Three electrons on a ring with two barriers

Three electrons (ħ = m = 1) move in the continuum on a ring of circumference 10, with −5 ≤ x ≤ 5, in the potential v(x) = 0.5χ[−2.75, −2.25] + 2χ[2, 3], where χ is 1 on its interval and 0 elsewhere. They have the softened Coulomb repulsion w(r) = 1/√(r² + 1) along the chord r = (10/π)|sin(πΔx/10)|. E is the lowest doublet without flux. What does a flux Φ of half a quantum do?

Bounds, including those on w and one-electron levels, are rounded outwards (lower ones down, upper ones up). Tabulated gaps come from the printed numbers.

The lowest one-electron levels are:
Φ | orbital | free wavenumber | energy to first order in v | certified at least
0 | 1 | 0 | 0 + 0.225 | 0.085
0 | 2, 3 | ±(1/5)π | 0.197 + 0.225 ± 0.212 | 0.207, 0.459
0 | 4, 5 | ±(2/5)π | 0.790 + 0.225 ± 0.175 | 0.828, 1.171
½ | 1, 2 | ±(1/10)π | 0.049 + 0.225 ± 0.172 | 0.093, 0.185
½ | 3, 4 | ±(3/10)π | 0.444 + 0.225 ± 0.148 | 0.515, 0.729
Dropping w gives E ≥ 2 × 0.085 + 0.207 = 0.377, and w ≥ w(10/π) ≥ 0.299 for each of three pairs raises that to 1.274.

A preliminary trial state gives E ≤ 1.72. Bazley's inequality w ≥ P[P(w + c)⁻¹P]⁻¹P − c holds for any projection P and shift c > 0. If P keeps the orbital products with energy under the cutoff 1.72 + 3c, all others stay at or above 1.72, and a finite matrix gives the bound. Projected singly, the pairs in the orbitals (1,1,2), even or odd under exchange, would trade means for harmonic means:
pair | number | ⟨w⟩ | 1/⟨1/(w + 0.15)⟩ − 0.15
(1,1) even | 1 | 0.539 | 0.473
(1,2) odd | 1.5 | 0.513 − 0.160 ≈ 0.353 | 0.343
(1,2) even | 0.5 | 0.513 + 0.160 ≈ 0.673 | 0.613
First order is about 0.377 + 0.539 + 1.5 × 0.353 + 0.5 × 0.673 ≈ 1.782. The cutoff 2.17 keeps 34 doublets and gives 1.713. The best trial state's main configurations in the first eight orbitals have these uncertified weights.
orbitals | energy | in that matrix's lowest state | in the best trial state
(1,1,2) | 2 × 0.085 + 0.207 = 0.377 | 0.9208 | 0.9165
(1,2,3) | 0.085 + 0.207 + 0.459 = 0.751 | 0.0376 | 0.0377
(2,3,3) | 0.207 + 2 × 0.459 = 1.125 | 0.0181 | 0.0191
(1,1,4) | 2 × 0.085 + 0.828 = 0.998 | 0.0090 | 0.0093
(1,3,4) | 0.085 + 0.459 + 0.828 = 1.372 | 0.0065 | 0.0072
(1,2,5) | 0.085 + 0.207 + 1.171 = 1.463 | 0.0048 | 0.0056
(2,4,4) | 0.207 + 2 × 0.828 = 1.863 | 0.0013 | 0.0015
all others | – | 0.0019 | 0.0031

Rayleigh–Ritz gives upper bounds, and gaps are relative to w's effect, 1.34.
c | cutoff | states | lower | upper | gap | time
0.15 | 2.17 | 34 | 1.7139 | 1.7211 | 0.54% | 40 ms
0.7 | 3.82 | 87 | 1.71781 | 1.71872 | 0.068% | 50 ms
2 | 7.72 | 300 | 1.718385 | 1.718460 | 0.0056% | 0.11 s
5 | 16.72 | 1016 | 1.718420 | 1.718446 | 0.0019% | 0.73 s
At the fixed cutoff 7.72, c = 0.1 gives 1.718255, c = 1 gives 1.718355, c = 2 gives 1.718385 and c = 2.2 gives only the omitted states' 7.72 − 3 × 2.2 = 1.12. Altogether 1.718420 ≤ E ≤ 1.718446. Even without w, the enclosures of the orbital energies would leave a gap of 1.7×10⁻⁵.

The same method encloses the other states.
state | bound without w | main orbitals and weight | lower | upper | minus E
lowest quartet at Φ = 0 | 0.751 | (1,2,3), 99% | 1.916194 | 1.916235 | [0.197748, 0.197815]
lowest doublet at Φ = ½ | 0.371 | (1,1,2), 91% | 1.712654 | 1.712683 | [−0.005792, −0.005737]
lowest quartet at Φ = ½ | 0.793 | (1,2,3), 99% | 1.957148 | 1.957181 | [0.238702, 0.238761]
The flux lowers the ground state by between 0.005737 and 0.005792. The ground state is a doublet at both fluxes.

Other repulsions give:
w | ground state at Φ = 0 | at Φ = ½ | shift
0.1/√(r² + 1) | doublet [0.51786, 0.51788] | doublet [0.51228, 0.51231] | [−0.00560, −0.00555]
0.25/√(r² + 1) | doublet [0.72474, 0.72477] | doublet [0.71951, 0.71954] | [−0.00526, −0.00520]
0.5/√(r² + 1) | doublet [1.06300, 1.06303] | doublet [1.05798, 1.05802] | [−0.00505, −0.00498]
1.5/√(r² + 1) | doublet [2.35003, 2.35008] | doublet [2.34253, 2.34257] | [−0.00755, −0.00746]